# Squares built from the electrons' equations of motion: one C–H σ bond and one C–N π bond of the cation C=C=[NH2+]

The cation C₂H₄N⁺ (SMILES C=C=[NH2+], with its heavy atoms numbered from the left). Bond lengths in Å: C2–N 1.25; C1–H5 1.08. We keep 4 electrons in 4 atom-centred combinations of RHF/cc-pVDZ orbitals, and freeze the other 18. They are 1 = sp(C1→H5), 2 = s(H5), 3 = p(C2), 4 = p(N). Only the Coulomb integrals (pp|qq) are kept, and the mean field of the others is included in h.

H = Σ h_pq E_pq + ½ Σ (pq|rs) (E_pq E_rs − δ_qr E_ps), where E_pq = a†_p↑ a_q↑ + a†_p↓ a_q↓. It is defined by these rounded integrals, in units of 10 millihartree, with h_pq = h_qp and (pq|rs) = (qp|rs) = (rs|pq). Any others are zero.
h11 = −173, h22 = −142, h33 = −151, h44 = −167, h12 = −40, h13 = −15, h14 = 3, h23 = 3, h24 = −1, h34 = −18
(11|11) = 82, (11|22) = 51, (11|33) = 34, (11|44) = 20, (22|22) = 82, (22|33) = 24, (22|44) = 16, (33|33) = 65, (33|44) = 36, (44|44) = 72

Proved bounds are rounded outwards, and the gaps between them come from the printed numbers. Means, estimates and other approximate numbers below are rounded one at a time, so a list of them can miss its exact total in the last digit, and one that shows as zero may just be small. The bounds and gains that are used to compare choices come from unrounded coefficients, so a proof with rounded ones can differ from them. Choices that are combined are tuned again together, so their gains do not simply add.

The aim is to bound the lowest energy E of 4 electrons from below, with one pair of squares for each spin orbital. Write a1 = a_1↑, s1↓ = 2 a†_1↓ a_1↓ − 1, z1 = E_11 − 1, T12 = E_12 + E_21 and |A|² = A†A. In these terms,
H = −452 − 27 z1 − 10 z2 − 24.5 z3 − 59 z4 − 40 T12 − 15 T13 + 3 T14 + 3 T23 − T24 − 18 T34 + 41 z1² + 41 z2² + 32.5 z3² + 36 z4² + 51 z1 z2 + 34 z1 z3 + 20 z1 z4 + 24 z2 z3 + 16 z2 z4 + 36 z3 z4

## A trial state

For an upper bound use a Gutzwiller state ψ. Start from the determinant with these molecular orbitals, given as unnormalized combinations of orbitals 1 to 4:
two electrons in each of (10, 9, 2, 0) and (0, −1, 8, 20)
Expand it in occupations of the original orbitals, and multiply each term by g_p for every doubly occupied p, with g = (0.95, 0.7, 0.9, 0.55).
Summing exactly over its determinants gives, after rounding,
⟨z⟩ ≈ (0.18, −0.21, −0.41, 0.44), with the variances (0.40, 0.39, 0.33, 0.31)
⟨T12⟩ ≈ 1.89, ⟨T13⟩ ≈ 0.40, ⟨T14⟩ ≈ −0.11, ⟨T23⟩ ≈ 0.20, ⟨T24⟩ ≈ −0.28, ⟨T34⟩ ≈ 1.70
and E ≤ −552.20.

## The squares

The commutator [a_p, H] is a sum of hops h_pq a_q, plus a_p times the potential of the other electrons. Take an operator of that form, with adjustable coefficients:
B_p = (φ_p + Δ_p s_p↓) a_p + Σ f_pq a_q, with φ_p = v_p + Σ Λ_pq z_q, and both sums over q ≠ p.
If B_p were exactly [a_p, H − μN], and removing an electron from p and adding one to it each cost a sharp energy w, measured from the chemical potential μ, then w a_p + B_p and w a_p† − B_p† would both annihilate the ground state. Scaling w and B_p together only changes the weight of their squares, so our w needn't be that energy. So let G_p be (|w a_p + B_p|² + |w a_p† − B_p†|²)/4w, plus the same with the spins exchanged. Its terms with six fermion operators cancel, and expanding gives
G_p = w/2 + ½ Σ f_pq (1 − Λ_pq/2w) T_pq + Δ_p (2 z_p² − 1) + (1 + Δ_p/w) φ_p z_p + (Σ f_pq² + Δ_p² + φ_p²)/2w ≥ 0.
We allow an f_pq only where h_pq isn't zero. Then f_pq + f_qp ≈ 2 h_pq would pay for a whole hop, though it is usually best to pay for only part. Each Δ_p takes 2 Δ_p z_p² out of the repulsion, and the constant is least when w² ≈ Σ f_pq² + Δ_p² + v_p². Whatever hopping is left over can still be bounded by filling levels, and whatever repulsion is left over can be dropped, so long as it stays positive.

## Using only each orbital's own repulsion

Begin with every Λ = 0. For charges that add up to zero, the repulsion is at least about 13.1 Σ z², so equal Δ could be at most about 6.6. Tuning all the coefficients numerically, and keeping the best of five attempts after rounding, gives
w1 = 10.1, B1 = (−1.8 + 2.1 s1↓) a1 − 9.2 a2 − 3.1 a3 + 0.6 a4
w2 = 44.5, B2 = (12.6 + 12.3 s2↓) a2 − 40.8 a1 − 5.7 a3 + 6.5 a4
w3 = 22, B3 = (10.7 + 8.2 s3↓) a3 − 6.7 a1 − 2.8 a2 − 17.6 a4
w4 = 13.6, B4 = (−8.3 + 5.8 s4↓) a4 + 0.8 a1 + 2 a2 − 10.9 a3

Expanded and rounded, without the terms that round to zero, these give
G1 ≈ 8 − 2.2 z1 − 4.6 T12 − 1.6 T13 + 0.3 T14 + 4.2 z1²
G2 ≈ 33 + 16.1 z2 − 20.4 T12 − 2.9 T23 + 3.3 T24 + 24.6 z2²
G3 ≈ 15.2 + 14.7 z3 − 3.4 T13 − 1.4 T23 − 8.8 T34 + 16.4 z3²
G4 ≈ 9.3 − 11.8 z4 + 0.4 T14 + T24 − 5.5 T34 + 11.6 z4²

What the unrounded G leave is
H − Σ G ≈ −517.5 − 24.8 z1 − 26.1 z2 − 39.2 z3 − 47.2 z4 − 15 T12 − 10.1 T13 + 2.3 T14 + 7.3 T23 − 5.3 T24 − 3.8 T34 + 36.8 z1² + 16.4 z2² + 16.1 z3² + 24.4 z4² + 51 z1 z2 + 34 z1 z3 + 20 z1 z4 + 24 z2 z3 + 16 z2 z4 + 36 z3 z4
Exact elimination shows that its quadratic part W(z), before rounding, is nonnegative for charges that add up to zero, so we can drop the square W(z − m), with the tuned centre m = (0.06, −0.2, −0.14, 0.28), which has the same sum as z. With the unrounded coefficients, that leaves a constant of at least −383.15 and a matrix of terms in the E_pq whose eigenvalues, rounded down, are −46.6, −40.57, −40.55 and −7.45. Filling the lowest gives E ≥ −383.15 − 2·46.6 − 2·40.57 = −557.49.

The lower bound is at most 5.29 below the upper bound. Evaluating each nonnegative part in ψ shows where that slack lies.

| part | slack |
| --- | --- |
| G1 | 0.10 |
| G2 | 0.29 |
| G3 | 0.69 |
| G4 | 0.37 |
| the dropped square W(z − m) | 2.97 |
| the one-electron part, above its minimum | 0.86 |
| rounding of the total and of the rows above | 0.01 |

## Adding the other orbitals' charges

The Δ are limited by the patterns of charges on which W nearly vanishes, and it is smallest on about (−0.8, 1.0, 0.0, −0.2). These squares make each charge fluctuate, but say nothing about how different charges are correlated, so the bound acts as if they fluctuated together in the cheapest way. A term Λ_pq lets G_p limit the covariance of z_p and z_q, so it should help most where the covariance that the bound assumes is furthest from that in ψ. The table has every pair. The last column is the gain from allowing that pair's two Λ (computed, allowing several squares for each orbital, and not proved).

| pair | covariance that the bound assumes | in ψ | gain |
| --- | --- | --- | --- |
| 1–2 | −0.36 | −0.38 | 0.79 |
| 1–3 | −0.32 | −0.02 | 1.63 |
| 1–4 | 0.30 | 0.00 | 1.73 |
| 2–3 | 0.30 | −0.01 | 1.76 |
| 2–4 | −0.28 | −0.01 | 1.57 |
| 3–4 | −0.25 | −0.30 | 0.69 |

A pair can help with others though not alone, so we start from all those in the table, and leave out each in turn, smallest gain first, if 90% of their combined gain remains. With several squares still allowed, all the pairs in the table would together gain about 2.47, and 1–3 and 2–3 alone give 2.28 of that. With nothing rounded and no margin left for rounding, the whole table would raise the bound from about −557.34 to −554.87 (computed, not proved). Tuning again as before, with just one G for each orbital, gives
w1 = 29.6, B1 = (−4.7 + 6.8 s1↓ + 1.9 z3) a1 − 27.3 a2 − 8 a3 + 1.4 a4
w2 = 28.6, B2 = (7.2 + 8.1 s2↓ − 2.4 z3) a2 − 26.3 a1 − 3.4 a3 + 3.3 a4
w3 = 3.6, B3 = (0.9 + s3↓ − 9.6 z1 − 10.1 z2) a3 − 2.3 a1 − a2 − 2.8 a4
w4 = 33.6, B4 = (−21.4 + 14.7 s4↓) a4 + 1.6 a1 + 3.9 a2 − 26.7 a3

Expanded and rounded, without the terms that round to zero, these give
G1 ≈ 22.9 − 5.8 z1 − 0.3 z3 − 13.7 T12 − 3.9 T13 + 0.7 T14 + 13.6 z1² + 0.1 z3² + 2.3 z1 z3
G2 ≈ 20.7 + 9.2 z2 − 0.6 z3 − 13.2 T12 − 1.8 T23 + 1.7 T24 + 16.2 z2² + 0.1 z3² − 3.1 z2 z3
G3 ≈ 3 − 2.4 z1 − 2.5 z2 + 1.2 z3 − 2.7 T13 − 1.2 T23 − 1.4 T34 + 12.8 z1² + 14.2 z2² + 2 z3² + 26.9 z1 z2 − 12.3 z1 z3 − 12.9 z2 z3
G4 ≈ 23 − 30.8 z4 + 0.8 T14 + 2 T24 − 13.4 T34 + 29.4 z4²

What the unrounded G leave is
H − Σ G ≈ −521.6 − 18.8 z1 − 16.7 z2 − 24.7 z3 − 28.2 z4 − 13.2 T12 − 8.4 T13 + 1.5 T14 + 6 T23 − 4.6 T24 − 3.3 T34 + 14.6 z1² + 10.6 z2² + 30.3 z3² + 6.6 z4² + 24.1 z1 z2 + 43.9 z1 z3 + 20 z1 z4 + 40 z2 z3 + 16 z2 z4 + 36 z3 z4
Exact elimination shows that its quadratic part W(z), before rounding, is nonnegative for charges that add up to zero, so we can drop the square W(z − m), with the tuned centre m = (0.04, −0.04, −0.03, 0.03), which has the same sum as z. With the unrounded coefficients, that leaves a constant of at least −430.88 and a matrix of terms in the E_pq whose eigenvalues, rounded down, are −34.18, −28.33, −28.33 and 0.08. Filling the lowest gives E ≥ −430.88 − 2·34.18 − 2·28.33 = −555.9.

The lower bound is at most 3.70 below the upper bound. Evaluating each nonnegative part in ψ shows where that slack lies.

| part | slack |
| --- | --- |
| G1 | 0.24 |
| G2 | 0.24 |
| G3 | 0.59 |
| G4 | 0.99 |
| the dropped square W(z − m) | 0.94 |
| the one-electron part, above its minimum | 0.69 |
| rounding of the total and of the rows above | 0.01 |

## Result

So −555.90 ≤ E ≤ −552.20 is proved for this Hamiltonian. The window is 3.70 wide (about 37 millihartree). Diagonalizing in floating point gives E ≈ −552.29, which isn't part of the proof.

# The same method for the π electrons of the radical [CH2]OC(=C)C with its C1–O–C3 angle at 155°

The radical C₄H₇O (SMILES [CH2]OC(=C)C, with its heavy atoms numbered from the left), with its C1–O–C3 angle set to 155°. Bond lengths in Å: C3–C4 1.34. We keep 5 electrons in 4 atom-centred combinations of ROHF/6-31G* orbitals of the doublet, and freeze the other 34. They are 1 = p(C1), 2 = p(O), 3 = p(C3), 4 = p(C4). Only the Coulomb integrals (pp|qq) are kept, and the mean field of the others is included in h.

H = Σ h_pq E_pq + ½ Σ (pq|rs) (E_pq E_rs − δ_qr E_ps), where E_pq = a†_p↑ a_q↑ + a†_p↓ a_q↓. It is defined by these rounded integrals, in units of 10 millihartree, with h_pq = h_qp and (pq|rs) = (qp|rs) = (rs|pq). Any others are zero.
h11 = −139, h22 = −212, h33 = −156, h44 = −128, h12 = −12, h13 = 2, h14 = −1, h23 = −13, h24 = 2, h34 = −16
(11|11) = 58, (11|22) = 33, (11|33) = 19, (11|44) = 15, (22|22) = 80, (22|33) = 34, (22|44) = 21, (33|33) = 64, (33|44) = 34, (44|44) = 59

The aim is to bound the lowest energy E of 5 electrons from below, with one pair of squares for each spin orbital. Write a1 = a_1↑, s1↓ = 2 a†_1↓ a_1↓ − 1, z1 = E_11 − 1, T12 = E_12 + E_21 and |A|² = A†A. In these terms,
H = −479 − 43 z1 − 84 z2 − 37 z3 − 28.5 z4 − 12 T12 + 2 T13 − T14 − 13 T23 + 2 T24 − 16 T34 + 29 z1² + 40 z2² + 32 z3² + 29.5 z4² + 33 z1 z2 + 19 z1 z3 + 15 z1 z4 + 34 z2 z3 + 21 z2 z4 + 34 z3 z4

## A trial state

For an upper bound use a Gutzwiller state ψ. Start from the determinant with these molecular orbitals, given as unnormalized combinations of orbitals 1 to 4:
two electrons in each of (8, 20, 3, −2) and (−2, 0, 13, 20)
one up electron in (20, −7, −2, 4)
Expand it in occupations of the original orbitals, and multiply each term by g_p for every doubly occupied p, with g = (0.6, 0.75, 0.9, 0.5).
Summing exactly over its determinants gives, after rounding,
⟨z⟩ ≈ (0.09, 0.82, −0.03, 0.12), with the variances (0.09, 0.15, 0.34, 0.31)
⟨T12⟩ ≈ 0.60, ⟨T13⟩ ≈ −0.14, ⟨T14⟩ ≈ −0.04, ⟨T23⟩ ≈ 0.61, ⟨T24⟩ ≈ −0.48, ⟨T34⟩ ≈ 1.76
and E ≤ −552.87.

## Using only each orbital's own repulsion

Begin with every Λ = 0. For charges that add up to zero, the repulsion is at least about 12.5 Σ z², so equal Δ could be at most about 6.3. Tuning all the coefficients numerically, and keeping the best of five attempts after rounding, gives
w1 = 8.7, B1 = (−3.3 + 7.3 s1↓) a1 − 4 a2 + 2.3 a3 − 0.1 a4
w2 = 13.9, B2 = (−13.8 + 6.8 s2↓) a2 − 6.3 a1 − 5.5 a3 + 3.2 a4
w3 = 23.2, B3 = (−0.4 + 6 s3↓) a3 + 6.1 a1 − 9.3 a2 − 19.5 a4
w4 = 12.5, B4 = (−2.1 + 6 s4↓) a4 − 0.2 a1 + 2.9 a2 − 10.5 a3

Expanded and rounded, without the terms that round to zero, these give
G1 ≈ 2 − 6.1 z1 − 2 T12 + 1.2 T13 − 0.1 T14 + 14.6 z1²
G2 ≈ 11.5 − 20.6 z2 − 3.2 T12 − 2.8 T23 + 1.6 T24 + 13.6 z2²
G3 ≈ 17.2 − 0.5 z3 + 3.1 T13 − 4.7 T23 − 9.8 T34 + 12 z3²
G4 ≈ 6.6 − 3.1 z4 − 0.1 T14 + 1.5 T24 − 5.3 T34 + 12 z4²

What the unrounded G leave is
H − Σ G ≈ −516.4 − 36.9 z1 − 63.4 z2 − 36.5 z3 − 25.4 z4 − 6.9 T12 − 2.2 T13 − 0.9 T14 − 5.6 T23 − 1.1 T24 − T34 + 14.4 z1² + 26.4 z2² + 20 z3² + 17.5 z4² + 33 z1 z2 + 19 z1 z3 + 15 z1 z4 + 34 z2 z3 + 21 z2 z4 + 34 z3 z4
Exact elimination shows that its quadratic part W(z), before rounding, is nonnegative for charges that add up to zero, so we can drop the square W(z − m), with the tuned centre m = (0.14, 0.76, −0.14, 0.24), which has the same sum as z. With the unrounded coefficients, that leaves a constant of at least −501.59 and a matrix of terms in the E_pq whose eigenvalues, rounded down, are −23.72, −4.06, −3.94 and −2.73. Filling the lowest gives E ≥ −501.59 − 2·23.72 − 2·4.06 − 3.94 = −561.09.

The lower bound is at most 8.22 below the upper bound.

| part | slack |
| --- | --- |
| G1 | 1.53 |
| G2 | 1.60 |
| G3 | 1.01 |
| G4 | 0.27 |
| the dropped square W(z − m) | 3.20 |
| the one-electron part, above its minimum | 0.61 |

## Adding the other orbitals' charges

The Δ are limited by the patterns of charges on which W nearly vanishes, and it is smallest on about (0.4, −0.6, 1.0, −0.8). The table has every pair. The last column is the gain from allowing that pair's two Λ (computed, allowing several squares for each orbital, and not proved).

| pair | covariance that the bound assumes | in ψ | gain |
| --- | --- | --- | --- |
| 1–2 | −0.10 | −0.08 | 0.85 |
| 1–3 | 0.17 | −0.01 | 1.70 |
| 1–4 | −0.14 | −0.01 | 1.22 |
| 2–3 | −0.23 | −0.05 | 1.52 |
| 2–4 | 0.19 | −0.02 | 1.80 |
| 3–4 | −0.31 | −0.28 | 1.08 |

A pair can help with others though not alone, so we start from all those in the table, and leave out each in turn, smallest gain first, if 90% of their combined gain remains. With several squares still allowed, all the pairs in the table would together gain about 2.44, and 2–3 and 2–4 alone give 2.24 of that. Tuning again as before, with just one G for each orbital, gives
w1 = 14.6, B1 = (−5.6 + 12.5 s1↓) a1 − 6.5 a2 + 3.5 a3 − 0.1 a4
w2 = 11.5, B2 = (−10.4 + 5.2 s2↓ − 8.6 z3 − 10.5 z4) a2 − 5.1 a1 − 5.8 a3 + 3.3 a4
w3 = 22, B3 = (−1.2 + 6.8 s3↓ + 1.8 z2) a3 + 5.3 a1 − 7.8 a2 − 18.6 a4
w4 = 13.9, B4 = (−0.4 + 6.7 s4↓ − 2.6 z2) a4 − 0.1 a1 + 3 a2 − 11.8 a3

Expanded and rounded, without the terms that round to zero, these give
G1 ≈ 3.1 − 10.4 z1 − 3.3 T12 + 1.8 T13 − 0.1 T14 + 25 z1²
G2 ≈ 9.5 − 15.1 z2 + 7.8 z3 + 9.5 z4 − 2.6 T12 − 4 T23 + 2.4 T24 + 10.4 z2² + 3.2 z3² + 4.8 z4² − 12.5 z2 z3 − 15.2 z2 z4 + 7.9 z3 z4
G3 ≈ 15.2 − 0.1 z2 − 1.6 z3 + 2.7 T13 − 3.7 T23 − 9.3 T34 + 0.1 z2² + 13.6 z3² + 2.4 z2 z3
G4 ≈ 7.2 + 0.1 z2 − 0.6 z4 − 0.1 T14 + 1.6 T24 − 5.9 T34 + 0.2 z2² + 13.4 z4² − 3.9 z2 z4

What the unrounded G leave is
H − Σ G ≈ −514 − 32.6 z1 − 68.9 z2 − 43.2 z3 − 37.4 z4 − 6.2 T12 − 2.4 T13 − 0.9 T14 − 5.3 T23 − 2 T24 − 0.8 T34 + 4 z1² + 29.3 z2² + 15.2 z3² + 11.3 z4² + 33 z1 z2 + 19 z1 z3 + 15 z1 z4 + 44.1 z2 z3 + 40.1 z2 z4 + 26.1 z3 z4
Exact elimination shows that its quadratic part W(z), before rounding, is nonnegative for charges that add up to zero, so we can drop the square W(z − m), with the tuned centre m = (−0.37, 0.62, 0.55, 0.2), which has the same sum as z. With the unrounded coefficients, that leaves a constant of at least −526.9 and a matrix of terms in the E_pq whose eigenvalues, rounded down, are −17.65, 1.09, 1.11 and 1.17. Filling the lowest gives E ≥ −526.9 − 2·17.65 + 2·1.09 + 1.11 = −558.91.

The lower bound is at most 6.04 below the upper bound.

| part | slack |
| --- | --- |
| G1 | 2.49 |
| G2 | 1.78 |
| G3 | 0.72 |
| G4 | 0.36 |
| the dropped square W(z − m) | 0.22 |
| the one-electron part, above its minimum | 0.47 |

## Result

So −558.91 ≤ E ≤ −552.87 is proved for this Hamiltonian. The window is 6.04 wide (about 60 millihartree). Diagonalizing in floating point gives E ≈ −552.96, which isn't part of the proof.

# The same method for 3 electrons in 4 orbitals of the radical cation of cyanoacetylene

C₃HN⁺, the radical cation of cyanoacetylene (SMILES C#CC#N, with its heavy atoms numbered from the left). Bond lengths in Å: C1–C2 1.22; C2–C3 1.35; C3–N 1.15. We keep 3 electrons in 4 atom-centred combinations of ROHF/6-31G orbitals of the doublet, and freeze the other 22. They are 1 = p(C1), 2 = p(C2), 3 = p(C3), 4 = p(N). Only the Coulomb integrals (pp|qq) are kept, and the mean field of the others is included in h.

H = Σ h_pq E_pq + ½ Σ (pq|rs) (E_pq E_rs − δ_qr E_ps), where E_pq = a†_p↑ a_q↑ + a†_p↓ a_q↓. It is defined by these rounded integrals, in units of 5 millihartree, with h_pq = h_qp and (pq|rs) = (qp|rs) = (rs|pq). Any others are zero.
h11 = −205, h22 = −248, h33 = −265, h44 = −242, h12 = −36, h13 = 7, h14 = −2, h23 = −31, h24 = 7, h34 = −40
(11|11) = 129, (11|22) = 71, (11|33) = 39, (11|44) = 27, (22|22) = 134, (22|33) = 68, (22|44) = 40, (33|33) = 132, (33|44) = 76, (44|44) = 154

The aim is to bound the lowest energy E of 3 electrons from below, with one pair of squares for each spin orbital. Write a1 = a_1↑, s1↓ = 2 a†_1↓ a_1↓ − 1, z1 = E_11 − 1, T12 = E_12 + E_21 and |A|² = A†A. In these terms,
H = −639 − 3.5 z1 − 2 z2 − 16 z3 − 22 z4 − 36 T12 + 7 T13 − 2 T14 − 31 T23 + 7 T24 − 40 T34 + 64.5 z1² + 67 z2² + 66 z3² + 77 z4² + 71 z1 z2 + 39 z1 z3 + 27 z1 z4 + 68 z2 z3 + 40 z2 z4 + 76 z3 z4

## A trial state

For an upper bound use a Gutzwiller state ψ. Start from the determinant with these molecular orbitals, given as unnormalized combinations of orbitals 1 to 4:
two electrons in (4, 10, 17, 20)
one up electron in (20, 18, −4, −11)
Expand it in occupations of the original orbitals, and multiply each term by g_p for every doubly occupied p, with g = (0.6, 0.8, 1, 0.45).
Summing exactly over its determinants gives, after rounding,
⟨z⟩ ≈ (−0.47, −0.36, −0.01, −0.16), with the variances (0.26, 0.34, 0.38, 0.31)
⟨T12⟩ ≈ 1.05, ⟨T13⟩ ≈ 0.13, ⟨T14⟩ ≈ −0.13, ⟨T23⟩ ≈ 0.81, ⟨T24⟩ ≈ 0.46, ⟨T34⟩ ≈ 1.66
and E ≤ −671.86.

## Using only each orbital's own repulsion

Begin with every Λ = 0. For charges that add up to zero, the repulsion is at least about 23.8 Σ z², so equal Δ could be at most about 11.9. Tuning all the coefficients numerically, and keeping the best of five attempts after rounding, gives
w1 = 30.7, B1 = (21.8 + 21.1 s1↓) a1 − 19.3 a2 − 5.3 a3 + 2.5 a4
w2 = 9.4, B2 = (2.9 + 5.1 s2↓) a2 − 5.9 a1 − 4.6 a3 − 1.8 a4
w3 = 34.4, B3 = (5.4 + 13.2 s3↓) a3 − 5.9 a1 − 17 a2 − 26 a4
w4 = 26.3, B4 = (10.9 + 15.3 s4↓) a4 + 2.1 a1 − 5.2 a2 − 19.8 a3

Expanded and rounded, without the terms that round to zero, these give
G1 ≈ 15.9 + 36.8 z1 − 9.7 T12 − 2.7 T13 + 1.3 T14 + 42.2 z1²
G2 ≈ 4.6 + 4.5 z2 − 3 T12 − 2.3 T23 − 0.9 T24 + 10.2 z2²
G3 ≈ 21.5 + 7.5 z3 − 3 T13 − 8.5 T23 − 13 T34 + 26.4 z3²
G4 ≈ 12.6 + 17.2 z4 + 1.1 T14 − 2.6 T24 − 9.9 T34 + 30.6 z4²

What the unrounded G leave is
H − Σ G ≈ −693.5 − 40.3 z1 − 6.5 z2 − 23.5 z3 − 39.2 z4 − 23.4 T12 + 12.6 T13 − 4.3 T14 − 20.2 T23 + 10.5 T24 − 17.1 T34 + 22.3 z1² + 56.8 z2² + 39.6 z3² + 46.4 z4² + 71 z1 z2 + 39 z1 z3 + 27 z1 z4 + 68 z2 z3 + 40 z2 z4 + 76 z3 z4
Exact elimination shows that its quadratic part W(z), before rounding, is nonnegative for charges that add up to zero, so we can drop the square W(z − m), with the tuned centre m = (−0.42, −0.2, −0.12, −0.26), which has the same sum as z. With the unrounded coefficients, that leaves a constant of at least −383.39 and a matrix of terms in the E_pq whose eigenvalues, rounded down, are −106.06, −106, −87.8 and −37.19. Filling the lowest gives E ≥ −383.39 − 2·106.06 − 106 = −701.51.

The lower bound is at most 29.65 below the upper bound.

| part | slack |
| --- | --- |
| G1 | 8.21 |
| G2 | 2.40 |
| G3 | 2.61 |
| G4 | 2.29 |
| the dropped square W(z − m) | 11.91 |
| the one-electron part, above its minimum | 2.22 |
| rounding of the total and of the rows above | 0.01 |

## Adding the other orbitals' charges

The Δ are limited by the patterns of charges on which W nearly vanishes, and it is smallest on about (0.6, −0.8, 1.0, −0.8). The table has every pair. The last column is the gain from allowing that pair's two Λ (computed, allowing several squares for each orbital, and not proved).

| pair | covariance that the bound assumes | in ψ | gain |
| --- | --- | --- | --- |
| 1–2 | −0.17 | −0.21 | 2.21 |
| 1–3 | 0.20 | −0.02 | 3.12 |
| 1–4 | −0.16 | −0.02 | 2.47 |
| 2–3 | −0.26 | −0.10 | 2.71 |
| 2–4 | 0.21 | −0.03 | 3.35 |
| 3–4 | −0.24 | −0.26 | 2.44 |

A pair can help with others though not alone, so we start from all those in the table, and leave out each in turn, smallest gain first, if 90% of their combined gain remains. With several squares still allowed, all the pairs in the table would together gain about 5.05, and 2–3 and 2–4 alone give 4.77 of that. Tuning again as before, with just one G for each orbital, gives
w1 = 38.7, B1 = (27.2 + 26.2 s1↓) a1 − 24.8 a2 − 6.1 a3 + 4.1 a4
w2 = 7.9, B2 = (−3.8 + 3.6 s2↓ − 15.2 z3 − 17.7 z4) a2 − 5.1 a1 − 6.8 a3 − 2.2 a4
w3 = 26.4, B3 = (5.3 + 12.1 s3↓ + 2.8 z2) a3 − 4.2 a1 − 10.9 a2 − 19.9 a4
w4 = 34.9, B4 = (12.7 + 21 s4↓ − 5.2 z2) a4 + 3.7 a1 − 4.8 a2 − 26.3 a3

Expanded and rounded, without the terms that round to zero, these give
G1 ≈ 20.2 + 45.6 z1 − 12.4 T12 − 3.1 T13 + 2.1 T14 + 52.4 z1²
G2 ≈ 7 − 5.5 z2 + 7.3 z3 + 8.5 z4 − 2.6 T12 − 6.7 T23 − 2.3 T24 + 7.2 z2² + 14.6 z3² + 19.8 z4² − 22.1 z2 z3 − 25.8 z2 z4 + 34.1 z3 z4
G3 ≈ 14.5 + 0.6 z2 + 7.7 z3 − 2.1 T13 − 5.2 T23 − 10 T34 + 0.1 z2² + 24.2 z3² + 4.1 z2 z3
G4 ≈ 15.5 − 1.9 z2 + 20.3 z4 + 1.9 T14 − 2.6 T24 − 13.2 T34 + 0.4 z2² + 42 z4² − 8.3 z2 z4

What the unrounded G leave is
H − Σ G ≈ −696.2 − 49.1 z1 + 4.9 z2 − 31 z3 − 50.9 z4 − 21.1 T12 + 12.2 T13 − 5.9 T14 − 19.2 T23 + 11.9 T24 − 16.9 T34 + 12.1 z1² + 59.3 z2² + 27.2 z3² + 15.2 z4² + 71 z1 z2 + 39 z1 z3 + 27 z1 z4 + 86 z2 z3 + 74.1 z2 z4 + 41.9 z3 z4
Exact elimination shows that its quadratic part W(z), before rounding, is nonnegative for charges that add up to zero, so we can drop the square W(z − m), with the tuned centre m = (−0.19, −0.19, −0.41, −0.21), which has the same sum as z. With the unrounded coefficients, that leaves a constant of at least −373.58 and a matrix of terms in the E_pq whose eigenvalues, rounded down, are −107.78, −107.69, −92.88 and −42.05. Filling the lowest gives E ≥ −373.58 − 2·107.78 − 107.69 = −696.83.

The lower bound is at most 24.97 below the upper bound.

| part | slack |
| --- | --- |
| G1 | 10.28 |
| G2 | 6.46 |
| G3 | 2.14 |
| G4 | 3.62 |
| the dropped square W(z − m) | 0.28 |
| the one-electron part, above its minimum | 2.18 |
| rounding of the total and of the rows above | 0.01 |

## Result

So −696.83 ≤ E ≤ −671.86 is proved for this Hamiltonian. The window is 24.97 wide (about 125 millihartree). Diagonalizing in floating point gives E ≈ −672.58, which isn't part of the proof.